Ising network of six spins with a uniform cavity mode

With Pauli matrices X, Y, Z, and no cut-off on the quanta, whose energy is the unit,
H = h + a†a + gV(a + a†), g = 0.3,
h = 0.25(X₁ + X₂ + X₃ + X₄ + X₅ + X₆) + 0.5(Z₁Z₂ + Z₁Z₅ + Z₂Z₃ + Z₂Z₆ + Z₃Z₄ + Z₃Z₆ + Z₄Z₅ + Z₄Z₆ + Z₅Z₆),
V = Z₁ + Z₂ + Z₃ + Z₄ + Z₅ + Z₆.
Enclose the lowest energy E.

Bounds are rounded outwards (lower ones down, upper ones up). Gaps come from the printed numbers.

h has the lowest level −2.8767. With |A|² = A†A, dropping |a + gV|² leaves h − 0.09V² ≥ −2.989, where
V² = 6 + 2(Z₁Z₂ + Z₁Z₃ + Z₁Z₄ + Z₁Z₅ + Z₁Z₆ + Z₂Z₃ + Z₂Z₄ + Z₂Z₅ + Z₂Z₆ + Z₃Z₄ + Z₃Z₅ + Z₃Z₆ + Z₄Z₅ + Z₄Z₆ + Z₅Z₆).
The bound ignores the commutators
C = [h, V] = −0.5i(Y₁ + Y₂ + Y₃ + Y₄ + Y₅ + Y₆),
D = [V, C] = −X₁ − X₂ − X₃ − X₄ − X₅ − X₆,
C†C = 1.5 + 0.5(Y₁Y₂ + Y₁Y₃ + Y₁Y₄ + Y₁Y₅ + Y₁Y₆ + Y₂Y₃ + Y₂Y₄ + Y₂Y₅ + Y₂Y₆ + Y₃Y₄ + Y₃Y₅ + Y₃Y₆ + Y₄Y₅ + Y₄Y₆ + Y₅Y₆).

Eigenstates have ⟨[H, Va]⟩ = ⟨(C − V)a − gV²⟩ = 0. Adding cg times this and its adjoint turns the square into |a + g(1 − c)V − gcC|², and leaves h − g²[(1 + c²)V² − c(1 − c)D + c²C†C]. Its lowest level, a lower bound on E for any c, is at least −2.957 at c = 0.15, −2.953 at 0.2, −2.952 at 0.25, −2.954 at 0.3 and −2.968 at 0.4 (near the best of eleven values tried, 20 ms in all). For c = 0.25 the operator is
h − 0.095625V² + 0.016875D − 0.005625C†C = −0.5821875 + 0.233125(X₁ + X₂ + X₃ + X₄ + X₅ + X₆) − 0.0028125(Y₁Y₂ + Y₁Y₃ + Y₁Y₄ + Y₁Y₅ + Y₁Y₆ + Y₂Y₃ + Y₂Y₄ + Y₂Y₅ + Y₂Y₆ + Y₃Y₄ + Y₃Y₅ + Y₃Y₆ + Y₄Y₅ + Y₄Y₆ + Y₅Y₆) + 0.30875(Z₁Z₂ + Z₁Z₅ + Z₂Z₃ + Z₂Z₆ + Z₃Z₄ + Z₃Z₆ + Z₄Z₅ + Z₄Z₆ + Z₅Z₆) − 0.19125(Z₁Z₃ + Z₁Z₄ + Z₁Z₆ + Z₂Z₄ + Z₂Z₅ + Z₃Z₅).

The adiabatic bound works with the coordinate q = (a + a†)/2 instead. The zero-point energy of an oscillator of frequency κ gives a†a ≥ (1 − κ²)q² − (1 − κ)/2, and what is left can be minimized at each q. The lowest level of h + 0.6qV is concave in q, so it lies above its chords, and its slope is at most 3.6 in size. At q = 0, ±0.4, …, ±2.4 it is at least −2.877, −2.924, −3.092, −3.413, −3.903, −4.643, −5.529. With κ = 0.65 the worst piece is −2.877 − 0.1175q + 0.5775q² − 0.175, at q ≈ 0.102, so E ≥ −3.058. A finer and wider grid gives −3.027 at κ = 0.7, and a coherent state at q = 0 gives E ≤ −2.876.

Ritz gives −2.9162 with 1 quantum, −2.92156 with 2 and −2.922344 with 4. From below, E ≥ x if every 64×64 pivot Fₙ = h + n − x − (n + 1)g²VFₙ₊₁⁻¹V is positive, where a completed square shows Fₙ ≥ n/2 for large n. With that and Ritz at 23 quanta, E is in [−2.9223570, −2.9223569] (90 ms). Relative to the shift from h's level (≈ 0.0457) the gaps are 146% (square), 65% (commutator) and 229% (adiabatic).

uncertified means | h | V² | D | C†C
lowest level at c = 0 | −2.85 | 1.58 | 3.48 | 2.11
at c = 0.25 | −2.85 | 1.48 | 3.37 | 2.11
Ritz state, with ⟨a†a⟩ ≈ 0.030 | −2.84 | 1.31 | 3.10 | 2.30

As g varies, with the lower bounds on the left:
g | square | commutator (c) | adiabatic (κ) | E | coherent state
0.075 | −2.883 | −2.881 (0.25) | −2.885 (0.985) | [−2.880, −2.879] | −2.876
0.15 | −2.901 | −2.893 (0.25) | −2.907 (0.94) | [−2.887, −2.886] | −2.876
0.225 | −2.934 | −2.915 (0.25) | −2.952 (0.85) | [−2.900, −2.899] | −2.876
0.3 | −2.989 | −2.952 (0.25) | −3.027 (0.7) | [−2.923, −2.922] | −2.876
0.45 | −3.402 | −3.360 (0.1) | −3.517 (0.05) | [−3.170, −3.169] | −3.024
0.6 | −8.552 | −8.550 (0.01) | −9.028 (0) | [−8.531, −8.530] | −8.520